Staging in an intercalation compound, with V₃, V₄, V₅ and μ

Each gallery of an infinite layered host is empty or full, n = 0 or 1, and full galleries must be at least 3 apart. The energy is the sum over i of w = V₃nᵢ₋₃nᵢ + V₄nᵢ₋₄nᵢ + V₅nᵢ₋₅nᵢ − μnᵢ. Bound the least energy per gallery, E₀, over all sequences, for (V₃, V₄, V₅, μ) = (1, 2, −1, 2), (6, 2, −1, 18) and (1, 1, −2, 3).

A sequence is a walk v → v′ on 9 states, the last five symbols, and w(x) is the cost of appending x, with × if that is forbidden. For any function u, u(v′) − u(v) telescopes, so E₀ ≥ min [w + u(v′) − u(v)] over all steps. Any cycle's mean cost is an upper bound, and the best u reaches the minimum mean cycle.

For (1, 2, −1, 2), no step is cheaper than appending 1 to 10000, so E₀ ≥ −1 − 2 = −3. Let fₖ(v) = min [w + fₖ₋₁(v′)], with f₀ = 0, be the least cost of k steps from v.

v | w(0) | w(1) | f₁ | f₂ | f₃ | f₄
00000 | 0 | −2 | −2 | −2 | −2 | −3
00001 | 0 | × | 0 | 0 | −1 | −1
00010 | 0 | × | 0 | −1 | −1 | −3
00100 | 0 | −1 | −1 | −1 | −3 | −3
01000 | 0 | 0 | 0 | −3 | −3 | −3
01001 | 0 | × | 0 | 0 | −1 | −1
10000 | 0 | −3 | −3 | −3 | −3 | −4
10001 | 0 | × | 0 | 0 | −1 | −1
10010 | 0 | × | 0 | −1 | −1 | −3

Cutting the walk into free pieces of k steps gives E₀ ≥ min fₖ/k = −3, −3/2, −1, −1. Karp's algorithm finds the cycle (00001), which gives E₀ ≤ −3/5, leaving gaps of 400%, 150%, 67%, 67%. Gaps are relative to the full range of the energy per gallery, from the minimum to the maximum mean cycle, 3/5. Take u = min [fₖ + (3/5)k] over k = 0 to 4. Then no excess Δ = w + u(v′) − u(v) + 3/5 is negative:

v | u | Δ(0) | Δ(1)
00000 | −7/5 | 3/5 | 0
00001 | 0 | 0 | ×
00010 | −3/5 | 0 | ×
00100 | −6/5 | 0 | 4/5
01000 | −9/5 | 0 | 12/5
01001 | 0 | 0 | ×
10000 | −12/5 | 8/5 | 0
10001 | 0 | 0 | ×
10010 | −3/5 | 0 | ×

Δ vanishes along 00001 → 00010 → 00100 → 01000 → 10000 → 00001, which repeats (00001), which is stage 5, so E₀ = (V₅ − μ)/5 = −3/5. No other cycle ties. A cheapest fault, …(00001) 00100001 (00001)…, pays 4/5 on 00100 → 01001. Now vary μ alone. As E₀ is concave, certificates at the crossings and limits (not shown) prove the whole table.

a ground state | E₀ | range
(0) | 0 | μ ≤ −1
(00001) | (−1 − μ)/5 | −1 ≤ μ ≤ 4
(001) | (1 − μ)/3 | μ ≥ 4

For (6, 2, −1, 18), no step is cheaper than appending 1 to 10000, so E₀ ≥ −1 − 18 = −19.

v | w(0) | w(1) | f₁ | f₂ | f₃ | f₄
00000 | 0 | −18 | −18 | −18 | −18 | −30
00001 | 0 | × | 0 | 0 | −12 | −16
00010 | 0 | × | 0 | −12 | −16 | −19
00100 | 0 | −12 | −12 | −16 | −19 | −24
01000 | 0 | −16 | −16 | −19 | −19 | −28
01001 | 0 | × | 0 | 0 | −12 | −16
10000 | 0 | −19 | −19 | −19 | −19 | −31
10001 | 0 | × | 0 | 0 | −12 | −16
10010 | 0 | × | 0 | −12 | −16 | −19

So E₀ ≥ min fₖ/k = −19, −19/2, −19/3, −31/4. Karp's algorithm finds the cycle (001), which gives E₀ ≤ −4, leaving gaps of 375%, 138%, 58%, 94%. Gaps are relative to the full range, 4. Take u = min [fₖ + 4k] over k = 0 to 4. Then no excess Δ = w + u(v′) − u(v) + 4 is negative:

v | u | Δ(0) | Δ(1)
00000 | −14 | 4 | 0
00001 | 0 | 0 | ×
00010 | −4 | 0 | ×
00100 | −8 | 0 | 0
01000 | −12 | 1 | 0
01001 | 0 | 0 | ×
10000 | −15 | 5 | 0
10001 | 0 | 0 | ×
10010 | −4 | 0 | ×

Δ vanishes along 01001 → 10010 → 00100 → 01001, which repeats (001), which is stage 3, so E₀ = (V₃ − μ)/3 = −4. Other cycles, such as (0001), have no excess either. In all, 7 steps on 6 states lie on such cycles. The largest eigenvalue of their adjacency matrix is the root 1.2207 of x⁴ − x − 1, whose logarithm, 0.199, is the residual entropy per gallery. Now vary μ alone.

a ground state | E₀ | range
(0) | 0 | μ ≤ −1
(00001) | (−1 − μ)/5 | −1 ≤ μ ≤ 14
(0001) | (2 − μ)/4 | 14 ≤ μ ≤ 18
(001) | (6 − μ)/3 | μ ≥ 18

For (1, 1, −2, 3), no step is cheaper than appending 1 to 10000, so E₀ ≥ −2 − 3 = −5.

v | w(0) | w(1) | f₁ | f₂ | f₃ | f₄
00000 | 0 | −3 | −3 | −3 | −3 | −5
00001 | 0 | × | 0 | 0 | −2 | −2
00010 | 0 | × | 0 | −2 | −2 | −5
00100 | 0 | −2 | −2 | −2 | −5 | −5
01000 | 0 | −2 | −2 | −5 | −5 | −5
01001 | 0 | × | 0 | 0 | −2 | −2
10000 | 0 | −5 | −5 | −5 | −5 | −7
10001 | 0 | × | 0 | 0 | −2 | −2
10010 | 0 | × | 0 | −2 | −2 | −5

So E₀ ≥ min fₖ/k = −5, −5/2, −5/3, −7/4. Karp's algorithm finds the cycle (00001), which gives E₀ ≤ −1, leaving gaps of 400%, 150%, 67%, 75%. Gaps are relative to the full range, 1. Take u = min [fₖ + k] over k = 0 to 4. Then no excess Δ = w + u(v′) − u(v) + 1 is negative:

v | u | Δ(0) | Δ(1)
00000 | −2 | 1 | 0
00001 | 0 | 0 | ×
00010 | −1 | 0 | ×
00100 | −2 | 0 | 1
01000 | −3 | 0 | 2
01001 | 0 | 0 | ×
10000 | −4 | 3 | 0
10001 | 0 | 0 | ×
10010 | −1 | 0 | ×

Δ vanishes along 00001 → 00010 → 00100 → 01000 → 10000 → 00001, which repeats (00001), which is stage 5, so E₀ = (V₅ − μ)/5 = −1. No other cycle ties. A cheapest fault, …(00001) 00100001 (00001)…, pays 1 on 00100 → 01001. Now vary μ alone.

a ground state | E₀ | range
(0) | 0 | μ ≤ −2
(00001) | (−2 − μ)/5 | −2 ≤ μ ≤ 11/2
(001) | (1 − μ)/3 | μ ≥ 11/2